The order of the low levels of Li₂H⁵⁺ (line, R = 0.6 bohr)

Two electrons move in the continuum around fixed nuclei: Li(1), Li(2) and H lie on a line in that order, with spacing R, where R = 0.6. In atomic units Ĥ = h₁ + h₂ + 1/r₁₂, with h = −∇²/2 − 3/r_Li(1) − 3/r_Li(2) − 1/r_H. Energies omit the nuclear repulsion, 3/0.6 + 9/0.6 + 3/1.2 = 22.5. The point group is C∞v, of whose rotations about the z axis only multiples of 45° are used to sort the states. Levels are numbered 1¹Σ⁺, 2¹Σ⁺, … in each sector. How much of their order can be proved?

Bounds are rounded outwards (lower ones down, upper ones up). Gaps come from the printed numbers.

The states of h below −1.97 are counted by the eigenvalues above 1 of its Birman–Schwinger kernel. Expanding that in 1518 Sturmians, with a bound on the rest, shows that eigenvalue number 15 is at most 0.935, so there are only 14: 6×σ + 3×π + δ. Gaussian orbitals |i⟩ approximate those, and 3×σ + 2×π more allow for correlation. Bounds on their residuals prove h ≥ Σ eᵢ|i⟩⟨i| − 1.97(1 − P), where P projects on all 21. These are the main ones used below, with their radius about the centre of charge, their mean inverse distance from each kind of centre (which shows where they sit) and their e:

orbital | √⟨r²⟩ | ⟨1/r_Li(1)⟩ | ⟨1/r_Li(2)⟩ | ⟨1/r_H⟩ | e
1σ | 0.495 | 2.51 | 2.90 | 1.27 | −11.616
2σ | 0.730 | 2.30 | 2.03 | 1.49 | −7.273
1π | 0.996 | 1.20 | 1.28 | 0.94 | −4.843
3σ | 1.31 | 0.95 | 1.25 | 1.09 | −4.258
4σ | 1.5 | 1.03 | 0.90 | 1.06 | −3.184
5σ | 1.8 | 0.82 | 0.79 | 0.69 | −2.839
2π | 1.6 | 0.79 | 0.78 | 0.78 | −2.762

Without repulsion a configuration has its bare energy, the sum of its e. A state with an electron outside P is only known to lie above −11.616 − 1.97 = −13.586, a ceiling on every bound from these orbitals. Bazley's projection restores part of the repulsion: by Cauchy–Schwarz, 1/r₁₂ is at least the operator that is (Q r₁₂ Q)⁻¹ on a set Q of configurations and 0 elsewhere, so that replacement lowers every level. Here Q holds all 441 products, and the true Ĥ in the same space gives upper bounds (15 s). Each gap is relative to the level's distance below the one-electron ion at −11.615.

level | leading configuration (uncertified) | its bare energy | lower | upper | gap
1¹Σ⁺ | (1σ)² 99% | −11.616 − 11.616 = −23.232 | −21.374 | −21.235 | 1.4%
1³Σ⁺ | 1σ 2σ over 99% | −11.616 − 7.273 = −18.889 | −17.704 | −17.675 | 0.48%
2¹Σ⁺ | 1σ 2σ 97% | −11.616 − 7.273 = −18.889 | −17.124 | −16.957 | 3.1%
1³Π | 1σ 1π 98% | −11.616 − 4.843 = −16.459 | −15.435 | −15.405 | 0.79%
1¹Π | 1σ 1π 97% | −11.616 − 4.843 = −16.459 | −15.286 | −15.206 | 2.2%
2³Σ⁺ | 1σ 3σ 98% | −11.616 − 4.258 = −15.874 | −15.034 | −15.017 | 0.50%
3¹Σ⁺ | 1σ 3σ 95% | −11.616 − 4.258 = −15.874 | −14.897 | −14.826 | 2.2%
3³Σ⁺ | 1σ 4σ 94% | −11.616 − 3.184 = −14.800 | −14.052 | −13.998 | 2.3%
4¹Σ⁺ | 1σ 4σ 93% | −11.616 − 3.184 = −14.800 | −14.011 | −13.925 | 3.7%
4³Σ⁺ | 1σ 5σ 95% | −11.616 − 2.839 = −14.455 | −13.792 | −13.741 | 2.4%
5¹Σ⁺ | 1σ 5σ 96% | −11.616 − 2.839 = −14.455 | −13.772 | −13.695 | 3.7%
2³Π | 1σ 2π over 99% | −11.616 − 2.762 = −14.378 | −13.688 | −13.637 | 2.5%
2¹Π | 1σ 2π 99% | −11.616 − 2.762 = −14.378 | −13.680 | −13.623 | 2.8%

The same calculation puts every other level at −13.586 or above, so exactly 5·1 + 2·2 + 4·3 + 2·6 = 33 states lie lower, counting each level's spin and spatial degeneracy. The proved order is 1¹Σ⁺ < 1³Σ⁺ < 2¹Σ⁺ < 1³Π < 1¹Π < 2³Σ⁺ < 3¹Σ⁺ < {3³Σ⁺, 4¹Σ⁺} < {4³Σ⁺, 5¹Σ⁺} < {2³Π, 2¹Π}, with overlapping enclosures in braces.

Separate Temple–Lehmann bounds with correlated Gaussians narrow 1¹Σ⁺ to [−21.2442667, −21.2442393], 1³Σ⁺ to [−17.6779468, −17.6778531], 2¹Σ⁺ to [−16.97550, −16.97486] and 1³Π to [−15.410365, −15.409808].

Where one configuration makes up at least half of both a triplet and a singlet of the same symmetry, the best of these enclosures test Hund's rule. The means are those of the pure configuration in each spin:

configuration | levels | ⟨r₁₂⟩ | ⟨1/r₁₂⟩ | singlet − triplet | lower level
1σ 2σ | 1³Σ⁺, 2¹Σ⁺ | 0.937, 0.661 | 1.24, 2.07 | [0.7023531, 0.7030868] | triplet
1σ 1π | 1³Π, 1¹Π | 1.08, 0.967 | 1.09, 1.35 | [0.123808, 0.204365] | triplet
1σ 3σ | 2³Σ⁺, 3¹Σ⁺ | 1.32, 1.29 | 0.885, 1.12 | [0.120, 0.208] | triplet
1σ 4σ | 3³Σ⁺, 4¹Σ⁺ | 1.47, 1.45 | 0.825, 0.922 | [−0.013, 0.127] | undecided
1σ 5σ | 4³Σ⁺, 5¹Σ⁺ | 1.70, 1.69 | 0.711, 0.780 | [−0.031, 0.097] | undecided
1σ 2π | 2³Π, 2¹Π | 1.56, 1.56 | 0.758, 0.788 | [−0.043, 0.065] | undecided